Weighted Anderson clusters for the spin-(½, ½, ½, 1, 1) Heisenberg Lieb ladder

Each cell n ∈ ℤ has spins aₙ, bₙ, cₙ, dₙ and fₙ of lengths ½, ½, ½, 1 and 1 (ħ = 1), and

H = Σₙ [aₙ·dₙ + dₙ·aₙ₊₁ + cₙ·fₙ + fₙ·cₙ₊₁ − aₙ·bₙ − bₙ·cₙ].

Bound the ground-state energy per cell, e, by sharing each coupling among its copies in a finite cluster, equally and then optimally.

Gaps and percentage ranges come from the printed, rounded bounds, and the ranges are rounded outwards (lower ends down, upper ends up).

If the translates of K add up to H, then e is at least K's lowest level. All bounds are verified and rounded outwards. On the consecutive sites c₁, d₁, f₁, a₂, b₂, c₂, d₂, f₂ (written c₁…f₂), equal shares give

K = a₂·d₂ + d₁·a₂ + (1/2) (c₁·f₁ + c₂·f₂) + f₁·c₂ − a₂·b₂ − b₂·c₂.

The lowest sectors of K begin at −3.380 for total spin 0 (30 multiplets), −3.445 for 1 (72), −3.517 for 2 (76) and −3.118 for 3 (52). So e ≥ −3.517.

The lowest multiplet has ⟨c₁·f₁⟩ = −0.96 and ⟨c₂·f₂⟩ = −0.55. To first order, moving part of a positive coupling to a copy with a higher mean raises the level. Optimizing and rounding gives

K = a₂·d₂ + d₁·a₂ + c₂·f₂ + f₁·c₂ − a₂·b₂ − b₂·c₂.

The lowest sectors of K begin at −3.256 for total spin 0, −3.337 for 1, −3.419 for 2 and −3.419 for 3. So e ≥ −3.419. These shares leave c₁ out altogether. This cluster's −3.416 in the table below uses the shares before rounding.

Matrix-product states of bond dimension χ give e ≤ −2.876 (χ = 2), −3.255 (χ = 4), −3.289 (χ = 8), −3.303 (χ = 16) and −3.305 (χ = 32 to 48). For 9 of the 20 clusters tried, picked by their results, the table has the lower bound with equal shares, that level's total spin, and the bound with optimized shares. A gap is the distance to −3.305 as a fraction of |e| ≈ 3.305.

cluster | spins | states | equal shares | total spin | gap | optimized | gap | time
d₁…f₂ | 7 | 648 | −3.419 | 5/2 | 3.4% | −3.419 | 3.4% | 0.01 s
a₁…c₂ | 8 | 576 | −4.146 | 1 | 25% | −4.146 | 25% | 0.01 s
b₁…d₂ | 8 | 864 | −3.820 | ½ | 16% | −3.819 | 16% | 0.03 s
f₁…b₃ | 8 | 864 | −3.820 | ½ | 16% | −3.819 | 16% | 0.03 s
c₁…f₂ | 8 | 1296 | −3.517 | 2 | 6.4% | −3.416 | 3.4% | 0.04 s
d₁…a₃ | 8 | 1296 | −3.517 | 2 | 6.4% | −3.416 | 3.4% | 0.04 s
c₁…a₃ | 9 | 2592 | −3.615 | 3/2 | 9.4% | −3.414 | 3.3% | 0.05 s
a₁…f₂ | 10 | 5184 | −3.592 | 1 | 8.7% | −3.414 | 3.3% | 0.1 s
a₁…a₃ | 11 | 10368 | −3.670 | ½ | 11% | −3.411 | 3.2% | 0.5 s

So −3.411 ≤ e ≤ −3.305. The lower bound comes from the row a₁…a₃, whose shares are listed below. The cluster a₁…c₂, which cuts d₀·a₁, f₀·c₁ on the left and a₂·d₂, c₂·f₂ on the right, leaves an optimized gap of 0.841, which is 7.6 times the 0.111 of c₁…f₂, which cuts a₁·d₁, f₀·c₁, b₁·c₁ on the left and d₂·a₃, f₂·c₃ on the right.

On a₁…a₃, the rounded shares below, listed from left to right, prove e ≥ −3.411. At the optimum, some state of the lowest level gives all copies of a term one mean. The means are uncertified.

term | copies' means at equal shares | new shares | common mean at the optimum | trial state
aₙ·dₙ | −0.95, −0.72 | 0.05, 0.95 | −0.744 | −0.719
dₙ·aₙ₊₁ | −0.68, −0.98 | 0.96, 0.04 | −0.744 | −0.719
cₙ·fₙ | −0.91, −0.57 | 0.04, 0.96 | −0.740 | −0.719
fₙ·cₙ₊₁ | −0.86 | 1 | −0.752 | −0.719
aₙ·bₙ | 0.20, 0.20 | 0, −1 | 0.214 | 0.215
bₙ·cₙ | 0.20, 0.20 | 0, −1 | 0.217 | 0.215

The classical energy is −2.5, so fluctuations deepen it by 32.2 to 36.5%. Linear spin-wave theory gives −3.2487, above [−3.411, −3.305].

With coupling J on aₙ·bₙ and bₙ·cₙ, the cluster c₁…f₂ has these rounded best shares. The upper bounds use χ ≤ 16.

J | equal-share bound | shares of cₙ·fₙ | e ≥ | e ≤
−0.25 | −3.215 | 0, 1 | −3.102 | −2.994
−0.5 | −3.312 | 0, 1 | −3.206 | −3.093
−1.5 | −3.732 | 0, 1 | −3.638 | −3.521
−2 | −3.953 | 0, 1 | −3.862 | −3.745